Spin-polarized electrons in the n = 2 Landau level at ν = 1/3 with Rytova–Keldysh repulsion: bounds in the thermodynamic limit

Spin-polarized electrons are restricted to the n = 2 Landau level of the infinite plane, at filling ν = 1/3. In units of the magnetic length ℓ and e²/ℓ, the potential's Fourier transform is 2πf(q)/q with f = 1/(1 + q), the level's form factor is F(q) exp(−q²/4) with F = 1 − q² + (1/8) q⁴, and a uniform background cancels the q = 0 term. Bound e, the least energy per particle of a translation-invariant state.

Bounds are rounded outwards (lower ones down, upper ones up). Gaps come from the printed numbers.

A full level has the exchange energy −X, with X = ½∫ f F² exp(−q²/2) dq ≈ 0.24113 (rounded up), and uniform Hartree–Fock has e₀ = −νX ≈ −0.0804. Fourier components b_G of the local filling add Σ b_G² U(G)/(2ν), where U is the direct minus the exchange potential. These periodic states (the crystals are triangular), averaged over translations, bound e from above. Each shows its first shells with |b_G| > 0.002, with U at the unrounded G, and r collects the other shells and the rounding.
Stripes of wave number 1, G ≈ 1.00, 2.00, 4.00: e₀ + (3/2)·[2·0.276²·(−0.389) + 2·0.138²·(−0.326) + 2·0.069²·(−0.266) + r] ≤ −0.194, with r ≈ −0.002.
Electron crystal, G ≈ 1.56, 2.69, 3.11: e₀ + (3/2)·[6·0.182²·(−0.333) + 6·0.055²·(−0.313) + 6·0.029²·(−0.298) + r] ≤ −0.190, with r ≈ −8×10⁻⁵.
Two-electron bubbles, G ≈ 1.10, 1.90, 2.20: e₀ + (3/2)·[6·0.172²·(−0.387) + 6·0.013²·(−0.325) + 6·0.021²·(−0.326) + r] ≤ −0.2033, with r ≈ −0.0121.
Three-electron bubbles, G ≈ 0.90, 1.56, 1.80: e₀ + (3/2)·[6·0.170²·(−0.373) + 6·0.006²·(−0.333) + 6·0.027²·(−0.325) + r] ≤ −0.198, with r ≈ −0.0128.

The pair projector on relative angular momentum m has the Fourier transform 4π L_m(q²) exp(−q²/2), with Laguerre's L_m. A positive-definite interaction costs at least its Hartree energy less its self-energy, which for that projector is ν − (−1)^m per particle. Pairs with even m don't occur, so their energies can be changed freely, and the others can be lowered. So add any pair energies w_m with w_m ≤ 0 for odd m and P(q) = f F² + 2q Σ w_m L_m(q²) ≥ 0 for q ≥ 0. Then e ≥ −X − (2/3) Σ_even w_m + (4/3) Σ_odd w_m.
With w₀, …, w₆ = −0.021, 0, −0.011, −0.006, −0.015, −0.004, 0, Σ w_m L_m(x) = −0.057 + 0.12 x − 0.159 x²/2! + 0.106 x³/3! − 0.035 x⁴/4! + 0.004 x⁵/5!, at x = q². An exact root count shows P ≥ 0, with local minima of 0.00040 at q ≈ 1.09 and 0.0044 at q ≈ 2.47. So e ≥ −0.24113 + (−2/3)·(−0.047) + (4/3)·(−0.01) ≥ −0.2232.

The table gives the best such bound, with w_m to six places, as more m are used, so its rows are separate certificates that can beat the more coarsely rounded working above. It also describes the dual optimum (uncertified): the rings where P = 0, which carry all its structure factor, and its pairs per particle in each channel, which would be 2/3 without correlations.
m ≤ | e ≥ | gap | first rings, q | pairs, m = 1, 3, … | time
0 | −0.2412 | 31% | – | – | 40 ms
2 | −0.2412 | 31% | – | – | 0.1 s
4 | −0.2412 | 31% | – | – | 0.1 s
6 | −0.2222 | 15% | 1.09, 2.48, 3.78 | 0.68, 0, 0 | 0.3 s
8 | −0.2207 | 14% | 1.10, 2.39, 3.47 | 0.64, 0, 0, 0.58 | 0.2 s
12 | −0.2206 | 14% | 1.10, 2.38, 3.45 | 0.64, 0, 0, 0.64 | 0.3 s
20 | −0.2206 | 14% | 1.10, 2.37, 3.37 | 0.64, 0, 0, 0.71 | 0.5 s
32 | −0.2205 | 14% | 1.10, 2.35, 3.16 | 0.64, 0, 0, 0.80 | 1 s
So −0.2205 ≤ e ≤ −0.2033, with the lower bound from the row m ≤ 32, whose own certificate isn't printed. Gaps are shares of e₀ − (−0.2033) = 0.1229, and include the trial state's error.

Other fillings, with m ≤ 20:
ν | e ≥ | e ≤ | best state tried
1/6 | −0.2050 | −0.1922 | electron crystal
1/4 | −0.2137 | −0.1974 | two-electron bubbles
2/5 | −0.2252 | −0.2059 | three-electron bubbles
1/2 | −0.2287 | −0.2101 | three-electron bubbles